An infinite saturated zigzag polymer of SnH₂, with a cell of 8.8 bohr and model ions

The chain runs along x with period a = 8.8 bohr, and each cell holds Sn at (0, 1.45, 0), (1/2, −1.45, 0) and H at (0, 3.4, 2.6), (0, 3.4, −2.6), (1/2, −3.4, 2.6), (1/2, −3.4, −2.6), given as (x/a, y, z) with y and z in bohr. The atoms are clamped model ions, with Z = 4, r_c = 1.1 for Sn, and Z = 1, r_c = 0 for H (a bare nucleus). They repel as point charges, and attract an electron by −Z[erf(2r/r_c + 2) + erf(2r/r_c − 2)]/2r. Electrons, N = 12 per cell, move in all of three-dimensional space with kinetic energy p²/2 and repulsion 1/r (atomic units). Bound the ground-state energy per cell, e, in the limit of long periodic supercells. Then do the same for a second geometry (doubly bridged ribbon), with N = 6. That chain runs along x with period a = 6.1 bohr, and each cell holds Sn at (0, 0, 0) and H at ±(1/2, 2.95, 0), given as (x/a, y, z) with y and z in bohr.

Bounds are rounded outwards (lower ones down, upper ones up). Gaps, percentages and bounds on energy differences come from the printed numbers.

From below. Replace the repulsion by erf(r/s)/r with s = 2, which is smaller and has a positive Fourier transform. Its energy then lies above its tangent at any reference charge (Onsager). Neutralize each ion by Gaussian clouds ∝ exp(−r²/w²), with the charges Sn 2.3 (w = 2.2) + 1.7 (w = 2.3); H 0.6 (w = 0.74) + 0.4 (w = 1.3). The electrons become independent, and a cloud of charge q adds q erf(r/√(w² + s²))/r to its ion's potential, which makes it short-ranged:

r | 0.6 | 1 | 2 | 4 | 6
Sn | 0.82 | −0.15 | −0.67 | −0.060 | −0.0032
H | −1.2 | −0.53 | −0.10 | −0.0030 | ≈ 0

The constants per cell are −N/(s√π) = −3.385 for the electrons' self-energy, −5.742 for the clouds', and 1.019 from the leftover repulsions Σqq′ erfc(d/√(w² + w′² + s²))/d between sites at distance d. They come from these pairs, at unrounded d:

pair | d | number per cell | energy
Sn–H | 3.250 | 4 | 0.722
H–H | 5.200 | 2 | 0.001
Sn–Sn | 5.270 | 2 | 0.285
Sn–H | 7.046 | 8 | 0.008
others | – | – | 0.003

Neumann walls can only lower the levels, so cut space at a centred tube of cross-section 15 × 14. Outside it the potential exceeds −0.0078, so nothing there lies below the Fermi level, −0.151. Each screened ion's potential is negative from the walls on, so adding its mirror images lowers the potential inside and makes it periodic. Those bands are certified with 4405 cosine and plane waves, where a Schur complement for the others costs 0.42, and on 17 k-points, where concavity in k costs 0.0026. With both allowances they sum to at least −3.819, and the occupied ones, with all but the farthest waves' part of that complement, are:

band | parity | near k = 0 | sampled range | electrons | energy
1 | even in z | −0.445 | −0.445 to −0.414 | 2 | −0.867
2 | even in z | −0.382 | −0.412 to −0.382 | 2 | −0.785
3 | odd in z | −0.296 | −0.296 to −0.291 | 2 | −0.587
4 | odd in z | −0.283 | −0.291 to −0.283 | 2 | −0.572
5 | even in z | −0.231 | −0.233 to −0.231 | 2 | −0.464
6 | even in z | −0.151 | −0.227 to −0.151 | 2 | −0.384
The energies total −3.659. Concavity, the farthest waves and rounding take off another 0.160.

From above. Take Bloch orbitals that vanish on the walls (3872 waves, periodic parts frozen around each of 6 k-points). Confining the electric field to the tube can only raise its energy (Thomson), which bounds the electrostatics by an Ewald sum over mirror images, whose cores only repel. The freezing damps exchange at separation r by no more than a factor 1 − (r/29)², and what lies beyond is negative and dropped.

trial state | kinetic | ions and Hartree ≤ | exchange ≤ | e ≤ | time
unpolarized | 4.153 | −10.178 | −3.030 | −9.05 | 5 s

The lower bound depends on the clouds as follows, each with its own s. The sums list the three constants in the order above, and gaps are relative to the trial state's exchange energy.

clouds | s | constants + bands | e ≥ | gap to −9.05, over 3.030 | time
points (w = 0) | 2.8 | −2.418 − 7.254 + 0.548 − 3.852 | −12.98 | 130% | 24 s
Sn 4 (w = 2.2); H 1 (w = 0.95) | 2 | −3.385 − 5.818 + 0.970 − 3.696 | −11.93 | 95% | 24 s
Sn 2.3 (w = 2.2) + 1.7 (w = 2.3); H 0.6 (w = 0.74) + 0.4 (w = 1.3) | 2 | −3.385 − 5.742 + 1.019 − 3.819 | −11.93 | 95% | 24 s

At fixed clouds, s trades two losses, measured here in the best trial state: the dropped repulsion erfc(r/s)/r, mirror images included, and the energy of the density's fluctuations about its mean.

s | dropped repulsion | fluctuations | constants + bands | e ≥
0.9 | 0.280 | 4.75 | −7.523 − 6.863 + 0.535 − 0.918 | −14.77
1.4 | 0.627 | 2.33 | −4.836 − 6.358 + 0.707 − 1.988 | −12.48
2 | 1.18 | 1.20 | −3.385 − 5.742 + 1.019 − 3.819 | −11.93
2.5 | 1.73 | 0.766 | −2.708 − 5.259 + 1.361 − 5.510 | −12.12
3 | 2.35 | 0.519 | −2.257 − 4.817 + 1.769 − 7.276 | −12.59

The walls can also be moved in. The spreads are the electrons' uncertified rms y and z.

tube | potential outside ≥ | e ≥ (Neumann) | spread | e ≤ (Dirichlet) | spread
12 × 11 | −0.11 | −12.00 | 2.80, 2.11 | −8.94 | 2.61, 2.00
13 × 12 | −0.047 | −11.95 | 2.77, 2.08 | −9.01 | 2.65, 2.03
15 × 14 | −0.0078 | −11.93 | 2.74, 2.06 | −9.05 | 2.69, 2.06

So −11.93 ≤ e ≤ −9.05, a gap of 0.240 per electron. Per cell it is 95% of the trial exchange energy and 32% of the upper bound's size. Narrowing the tube to 12 × 11 costs 0.07 below and 0.11 above. At s = 2 the two losses make up 41.0% and 41.7% of the gap, and the band sum's allowances 14.7%, which leaves 2.6% for the rest.

The second chain. With s = 2.1 and the clouds Sn 4 (w = 2.3); H 1 (w = 0.93), the pair terms include 0.245 from 4 Sn–H at 4.243 and 0.068 from 1 Sn–Sn at 6.100. In a tube of 14 × 12, the floor outside is −0.0046 and the bands fill to −0.0982:

band | parity | near k = 0 | sampled range | electrons | energy
1 | even in y, even in z | −0.416 | −0.416 to −0.303 | 2 | −0.749
2 | even in y, even in z | −0.089 | −0.277 to −0.089 | 1.5 | −0.280
3 | odd in y, even in z | −0.266 | −0.266 to −0.200 | 2 | −0.473
4 | even in y, odd in z | −0.103 | −0.103 to −0.019 | 0.5 | −0.050
The energies total −1.552. Concavity, the farthest waves and rounding take off another 0.014.

trial state | kinetic | ions and Hartree ≤ | exchange ≤ | e ≤ | time
unpolarized | 1.983 | −4.992 | −1.370 | −4.37 | 4 s

clouds | s | constants + bands | e ≥ | gap to −4.37, over 1.370 | time
points (w = 0) | 2.9 | −1.167 − 3.502 + 0.155 − 1.620 | −6.14 | 129% | 17 s
Sn 4 (w = 2.3); H 1 (w = 0.93) | 2.1 | −1.612 − 2.787 + 0.313 − 1.566 | −5.66 | 94% | 18 s
Sn 4 (w = 2.3); H 0.6 (w = 0.69) + 0.4 (w = 1.3) | 2.1 | −1.612 − 2.783 + 0.318 − 1.576 | −5.66 | 94% | 18 s

s | dropped repulsion | fluctuations | constants + bands | e ≥
0.95 | 0.132 | 2.31 | −3.563 − 3.359 + 0.119 − 0.315 | −7.12
1.5 | 0.309 | 1.13 | −2.257 − 3.086 + 0.187 − 0.769 | −5.93
2.1 | 0.571 | 0.628 | −1.612 − 2.787 + 0.313 − 1.566 | −5.66
2.6 | 0.837 | 0.420 | −1.302 − 2.555 + 0.461 − 2.343 | −5.74
3.2 | 1.20 | 0.280 | −1.058 − 2.305 + 0.684 − 3.340 | −6.02

tube | potential outside ≥ | e ≥ (Neumann) | spread | e ≤ (Dirichlet) | spread
11 × 9 | −0.056 | −5.71 | 2.34, 1.37 | −4.30 | 2.19, 1.28
12 × 10 | −0.025 | −5.68 | 2.31, 1.37 | −4.34 | 2.23, 1.32
14 × 12 | −0.0046 | −5.66 | 2.28, 1.36 | −4.37 | 2.28, 1.36

So −5.66 ≤ e ≤ −4.37, a gap of 0.215 per electron. Per formula unit (2 in the first cell and 1 in the second), the second energy minus the first lies between −1.14 and 1.60, though the upper bounds alone differ by 0.16.